Bounds on the spin states of a triangle of two-orbital ions with five electrons

The cluster has six orbitals and five electrons, with model parameters in eV:
- ions A, B and C: orbitals a and b at ε = 0, with a raised by 1; U = 5, J = 0.8
Each atom has Σ εᵢnᵢ + U Σ nᵢ↑nᵢ↓, plus Kanamori's (U − 5J/2)nᵢnⱼ − 2J Sᵢ·Sⱼ + J(c†ᵢ↑c†ᵢ↓cⱼ↓cⱼ↑ + h.c.) for each pair of its orbitals. The hopping −t Σσ (c†ᵢσ cⱼσ + h.c.) has t = 0.2 for A(a)–B(a), B(a)–C(a) and A(a)–C(a).

E(S) is this finite model's lowest energy with total spin S, measured from 7.2 eV, the rounded minimum without hopping. Which spin is lowest, and how much of the Hilbert space does a proof need?

Bounds are rounded outwards (lower ones down, upper ones up, after a tiny safety margin that can shift even round values). Differences and percentages come from the printed numbers.

Write n(s) for an atom with n electrons and spin s. The atomic multiplets used below are
- A, B and C: 1(1/2) at 0; 2(1) at 3.6; 2(0) at 5.2; 3(1/2) at 13

Sort the states of spin S into classes by the multiplet on each atom, merging classes that differ by a symmetry of the bond pattern. If a state's parts have lengths xₖ, then ⟨H⟩ ≥ Σ fₖxₖ² − 2Σ τₖₗxₖxₗ, where fₖ is class k's atomic energy and τₖₗ, for l < k, is the norm of the hopping between two classes. So this comparison matrix's lowest eigenvalue bounds E(S) from below. H also conserves the parity of the electron count in each of {A(a), B(a), C(a)}, A(b), B(b) and C(b), so each parity sector can have its own matrix, and E(S) is at least the least of their bounds. Numerically a lowest state lies in (even, odd, odd, odd) for S = 1/2, 3/2 and 5/2. There the matrix has four classes for S = 1/2, three classes for S = 3/2 and one class for S = 5/2. Hopping within a class lowers f by the amount shown.

class | A B C | f | τ to earlier rows, S = 1/2 | τ to earlier rows, S = 3/2 | τ to earlier rows, S = 5/2 | x² at the bound, S = 1/2 | true weight
1 | 2(1) 2(1) 1(1/2) | 0 | 0.300 within | 0.300 within | 0.200 within | 0.978 | 0.985
2 | 2(1) 2(0) 1(1/2) | 1.6 | 0.200 to 1, 0.173 within | 0.224 to 1, 0.300 within | no such state | 0.016 | 0.009
3 | 2(0) 2(0) 1(1/2) | 3.2 | 0.245 to 2, 0.100 within | no such state | no such state | 0.0002 | 0.0001
4 | 3(1/2) 1(1/2) 1(1/2) | 5.8 | 0.450 to 1, 0.316 to 2, 0.224 to 3 | 0.400 to 1, 0.400 to 2 | no such state | 0.006 | 0.006

With their entries unrounded, the matrices' lowest eigenvalues are at least −0.3617, −0.3640 and −0.2001. Next, keep all states below a cut in f. Alone they give an upper bound. Keeping their coupling to the rest, whose own block is replaced by floors from its comparison matrix, gives a lower bound. For S = 1/2 the cuts keep 6, 45 and 114 of 210 states. The last row is a verified diagonalization, and the others took 0.5 s in all.

method | E(1/2) | E(3/2) | E(5/2)
classes by charge alone | ≥ −0.394 | ≥ −0.384 | ≥ −0.201
classes by multiplet | ≥ −0.362 | ≥ −0.364 | ≥ −0.201
classes by multiplet and parity | ≥ −0.362 | ≥ −0.364 | ≥ −0.201
cut at 1 eV | [−0.362, −0.299] | [−0.338, −0.299] | [−0.201, −0.199]
cut at 3 eV | [−0.351, −0.313] | [−0.336, −0.306] | [−0.201, −0.199]
cut at 6 eV | [−0.351, −0.350] | [−0.336, −0.335] | [−0.201, −0.199]
all states | [−0.3504, −0.3503] | [−0.3360, −0.3359] | [−0.2001, −0.1999]

For S = 1/2 the multiplet bound in the sector shown misses the last row's upper end by 0.0114 eV, or 3.3% of |E(1/2)|, which measures the gain from hopping. Making the true state's couplings between classes all negative changes nothing, so the slack comes from its parts not attaining the norms and floors. The ground state is a doublet, and the quartet is 14.3 to 14.5 meV higher. Given its upper bound, the rows down to the cut at 1 eV already exclude the other spins shown. Comparing the bounds by multiplet and parity with each other would wrongly favour S = 3/2.

With every hopping scaled, the bound by multiplet and parity and a numerical eigenvector give these brackets.

factor | E(1/2) | E(3/2) | E(5/2) | width/|E(1/2)|
0.25 | [−0.07879, −0.07823] | [−0.0788, −0.0771] | [−0.05001, −0.04999] | 0.72%
0.5 | [−0.1653, −0.1628] | [−0.1655, −0.1587] | [−0.10001, −0.09999] | 1.5%
1.5 | [−0.590, −0.561] | [−0.598, −0.533] | [−0.30001, −0.29999] | 5.2%
2 | [−0.848, −0.793] | [−0.864, −0.751] | [−0.40001, −0.39999] | 6.9%